A quantum Hall bilayer at total filling 2/3 of bilayer graphene's N = 2 Landau level, with Yukawa repulsion

Spin-polarized electrons, half in each of two infinite planes, are confined to bilayer graphene's N = 2 Landau level, at total filling ν = 2/3, with no tunnelling. Lengths are in magnetic lengths ℓ, and energies in e²/ℓ. The pair potential is v(r) = exp(−0.8r)/r, with transform v̂(k) = 2π/√(k² + 0.64). The level's form factor is F = 1 − (1/2)x + (1/16)x², with x = k². Between the layers it is v_o = v(√(r² + d²)), for separations d = 0.3, 0.6 and 3. We bound ε, the least interaction energy per particle less the uniform mean field, in this projected model.

Bounds are rounded outwards: lower ones and their terms down, and upper ones (the trial states' energies) up. Gaps and percentages come from the printed numbers.

A particle has on average aₘ ≥ 0 partners of relative angular momentum m in its own layer, and bₘ ≥ 0 in the other. The guiding centres Rⱼ have three nonnegative structure factors s = ⟨|Σⱼσⱼ exp(ik·Rⱼ)|²⟩/N, averaged over angles. In s₊, σ = 1 and the mean density's peak is removed; in s₋, σ = ±1 by layer; and in sₓ, σ flips the layer. With [f] = ∫s f exp(−x/2) dx, x = k² and Laguerre's Lₘ(x),

aₘ = 2/3 − 2(−1)ᵐ + ([Lₘ]₊ + [Lₘ]₋)/2, bₘ = 2/3 + ([Lₘ]₊ − [Lₘ]₋)/2, [Lₘ]ₓ = (−1)ᵐ(2 − bₘ).

The last relation holds because swapping a pair's labels is, by the statistics, swapping its positions. Likewise aₘ = 0 for even m. With U_± = F²(v̂ ± v̂_o)/(8π), ε = ε₀ + ([U₊]₊ + [U₋]₋)/2, where ε₀ = −½∫(U₊ + U₋) exp(−x/2) dx = −0.17179, rounded down. Since s ≥ 0, any W ≤ U has [W] ≤ [U], and any Y ≥ 0 has [Y] ≥ 0. A certificate is a W whose moment the constraints bound from below. Interval arithmetic proves each inequality for all x > 0.

d = 0.3.
W₊ = 0.02435L₀ + 0.0131L₁ + 0.0101L₂ + 0.005L₄ + 0.0002L₅ = 0.05275 − 0.0543x + 0.0421x²/2 − 0.022x³/6 + 0.006x⁴/24 − 0.0002x⁵/120 ≤ U₊
W₋ = 0.02435L₀ + 0.0131L₁ + 0.0091L₂ + 0.0041L₄ + 0.0002L₅ = 0.05085 − 0.0487x + 0.0357x²/2 − 0.0184x³/6 + 0.0051x⁴/24 − 0.0002x⁵/120 ≤ U₋

x | 0.5 | 1 | 2.1 | 3.4 | 4 | 8.4 | 8.6 | 15
U₊ | 0.2369 | 0.1038 | 0.0124 | 0.0001 | 0 | 0.1711 | 0.2016 | 4.719
W₊ | 0.0304 | 0.0161 | 0.0024 | 4×10⁻⁶ | −0.00002 | 0.0836 | 0.0995 | 2.990
U₋ | 0.0376 | 0.0197 | 0.0030 | 0.00003 | 0 | 0.0723 | 0.0861 | 2.512
W₋ | 0.0306 | 0.0171 | 0.0030 | −0.0013 | −0.0019 | 0.0719 | 0.0856 | 2.479

So [W₊]₊ + [W₋]₋ = 0.1008 − 0.1055ν + 0.0262a₁ + 0.001b₂ + 0.0009b₄ + 0.0004a₅, and ε ≥ −0.17179 + 0.01523 = −0.15656.

d = 0.6.
W₊ = 0.03665L₀ + 0.0187L₁ + 0.0133L₂ + 0.0056L₄ + 0.00035L₅ = 0.0746 − 0.06945x + 0.0504x²/2 − 0.0259x³/6 + 0.00735x⁴/24 − 0.00035x⁵/120 ≤ U₊
W₋ = 0.03505L₀ + 0.0187L₁ + 0.0126L₂ + 0.0053L₄ + 0.00035L₅ = 0.072 − 0.06685x + 0.0479x²/2 − 0.0247x³/6 + 0.00705x⁴/24 − 0.00035x⁵/120 ≤ U₋
Y = 0.0001L₀ ≥ 0

x | 0.5 | 1 | 2.2 | 3 | 3.1 | 4 | 5.6 | 8.3
U₊ | 0.2096 | 0.0904 | 0.0083 | 0.0007 | 0.0004 | 0 | 0.0031 | 0.1302
W₊ | 0.0457 | 0.0263 | 0.0048 | 0.0006 | 0.0003 | −0.0009 | 0.0030 | 0.1045
U₋ | 0.0649 | 0.0331 | 0.0039 | 0.0003 | 0.0002 | 0 | 0.0020 | 0.0931
W₋ | 0.0441 | 0.0253 | 0.0037 | −0.0011 | −0.0014 | −0.0035 | −0.0014 | 0.0924
Y | 0.0001 | 0.0001 | 0.0001 | 0.0001 | 0.0001 | 0.0001 | 0.0001 | 0.0001

So [W₊]₊ + [W₋]₋ − [Y]ₓ = 0.1406 − 0.1492ν + 0.0017b₀ + 0.0374a₁ + 0.0007b₂ + 0.0003b₄ + 0.0007a₅, and ε ≥ −0.17179 + 0.02056 = −0.15123.

d = 3.
W₊ = 0.04395L₀ + 0.0229L₁ + 0.01485L₂ + 0.00575L₄ + 0.00045L₅ = 0.0879 − 0.07785x + 0.05385x²/2 − 0.0275x³/6 + 0.008x⁴/24 − 0.00045x⁵/120 ≤ U₊
W₋ = W₊ ≤ U₋
Y = 0.0001L₀ ≥ 0

x | 0.5 | 1 | 2 | 2.4 | 4 | 7.7 | 9 | 15
U₊ | 0.1428 | 0.0631 | 0.0097 | 0.0037 | 0 | 0.0634 | 0.1966 | 3.615
W₊ | 0.0552 | 0.0327 | 0.0084 | 0.0035 | −0.0045 | 0.0627 | 0.1925 | 3.537
U₋ | 0.1317 | 0.0604 | 0.0095 | 0.0037 | 0 | 0.0634 | 0.1966 | 3.615
Y | 0.0001 | 0.0001 | 0.0001 | 0.0001 | 0.0001 | 0.0001 | 0.0001 | 0.0001

So [W₊]₊ + [W₋]₋ − [Y]ₓ = 0.1646 − 0.1758ν + 0.0001b₀ + 0.0458a₁ + 0.0009a₅, and ε ≥ −0.17179 + 0.02370 = −0.14809.

Upper bounds come from Hartree–Fock states. In a coherent one every electron is in the layers' even superposition, and in a staggered one each layer has its own shifted copy of the pattern. Each crystal starts as named and is iterated towards self-consistency, which changes its pattern where marked.

State | d = 0.3 | d = 0.6 | d = 3
coherent uniform occupation | −0.0957 | −0.0844 | −0.0597
coherent stripes | −0.1194 (period 4.3) | −0.1057 (period 4.4) | −0.0740 (period 4.3)
coherent triangular Wigner crystal | −0.1253 (of holes) | −0.1109 (of holes) | −0.0777 (of holes)
coherent triangular crystal of 2-particle bubbles | −0.1153 (of holes) | −0.1023 (of holes) | −0.0713 (of holes)
coherent triangular crystal of 3-particle bubbles | −0.1026 (of holes) | −0.0910 (of holes) | −0.0637 (of holes)
coherent triangular crystal of 4-particle bubbles | −0.1214 (of holes, relaxed to another pattern) | −0.1074 (of holes, relaxed to another pattern) | −0.0753 (of holes, relaxed to another pattern)
staggered stripes | −0.1137 (period 5.2) | −0.1120 (period 4.6) | −0.1111 (period 4.3)
staggered triangular Wigner crystal | −0.1254 | −0.1252 | −0.1250
staggered square Wigner crystal | −0.1250 | −0.1244 | −0.1234
staggered square crystal of 2-particle bubbles | −0.1154 | −0.1094 | −0.0983

Optimized lower bounds follow, first from the pair constraints up to a given m, and last with one group of them left out.

Constraints | d = 0.3 | d = 0.6 | d = 3 | Time
s ≥ 0 alone | −0.1718 | −0.1718 | −0.1718 | –
m ≤ 1 | −0.1715 | −0.1713 | −0.1712 | 0.07 s
m ≤ 3 | −0.1661 | −0.1636 | −0.1609 | 0.1 s
m ≤ 5 | −0.1564 | −0.1509 | −0.1477 | 0.1 s
m ≤ 7 | −0.1559 | −0.1501 | −0.1465 | 0.2 s
m ≤ 11 | −0.1555 | −0.1496 | −0.1461 | 0.3 s
m ≤ 15 | −0.1555 | −0.1495 | −0.1457 | 0.5 s
m ≤ 19 | −0.1555 | −0.1495 | −0.1456 | 0.6 s
m ≤ 19 without the statistics' zeros | −0.1555 | −0.1500 | −0.1471 | –
m ≤ 18 without aₘ ≥ 0 | −0.1693 | −0.1689 | −0.1688 | –
m ≤ 19 without bₘ ≥ 0 | −0.1563 | −0.1505 | −0.1457 | –
m ≤ 19 without sₓ ≥ 0 | −0.1555 | −0.1495 | −0.1457 | –

With gaps relative to the best trial energy:
At d = 0.3, −0.1555 ≤ ε ≤ −0.1254 (24%).
At d = 0.6, −0.1495 ≤ ε ≤ −0.1252 (19%).
At d = 3, −0.1456 ≤ ε ≤ −0.1250 (16%).

The first amplitudes at the relaxations' optima are uncertified, and 0 means under 0.0005.

m | 0 | 1 | 2 | 3 | 4 | 5 | 6 | 7
pseudopotential Vₘ in a layer | 0.235 | 0.145 | 0.0976 | 0.0453 | 0.0414 | 0.0199 | 0.0120 | 0.00784
d = 0.3, Vₘ across | 0.175 | 0.111 | 0.0741 | 0.0418 | 0.0311 | 0.0185 | 0.0116 | 0.00765
d = 0.3, aₘ | 0 | 0 | 0 | 1.39 | 0 | 2.19 | 0 | 0.99
d = 0.3, bₘ | 0 | 1.43 | 0 | 3.14 | 0 | 0 | 0 | 0
d = 0.6, Vₘ across | 0.130 | 0.0853 | 0.0572 | 0.0355 | 0.0248 | 0.0161 | 0.0106 | 0.00714
d = 0.6, aₘ | 0 | 0 | 0 | 1.17 | 0 | 2.18 | 0 | 3.16
d = 0.6, bₘ | 0 | 1.59 | 0 | 2.78 | 0 | 0 | 0 | 0
d = 3, Vₘ across | 0.0132 | 0.00995 | 0.00754 | 0.00573 | 0.00437 | 0.00336 | 0.00259 | 0.00201
d = 3, aₘ | 0 | 0 | 0 | 1.41 | 0 | 1.06 | 0 | 4.83
d = 3, bₘ | 0 | 0.89 | 2.69 | 0.14 | 0 | 0 | 0 | 0.82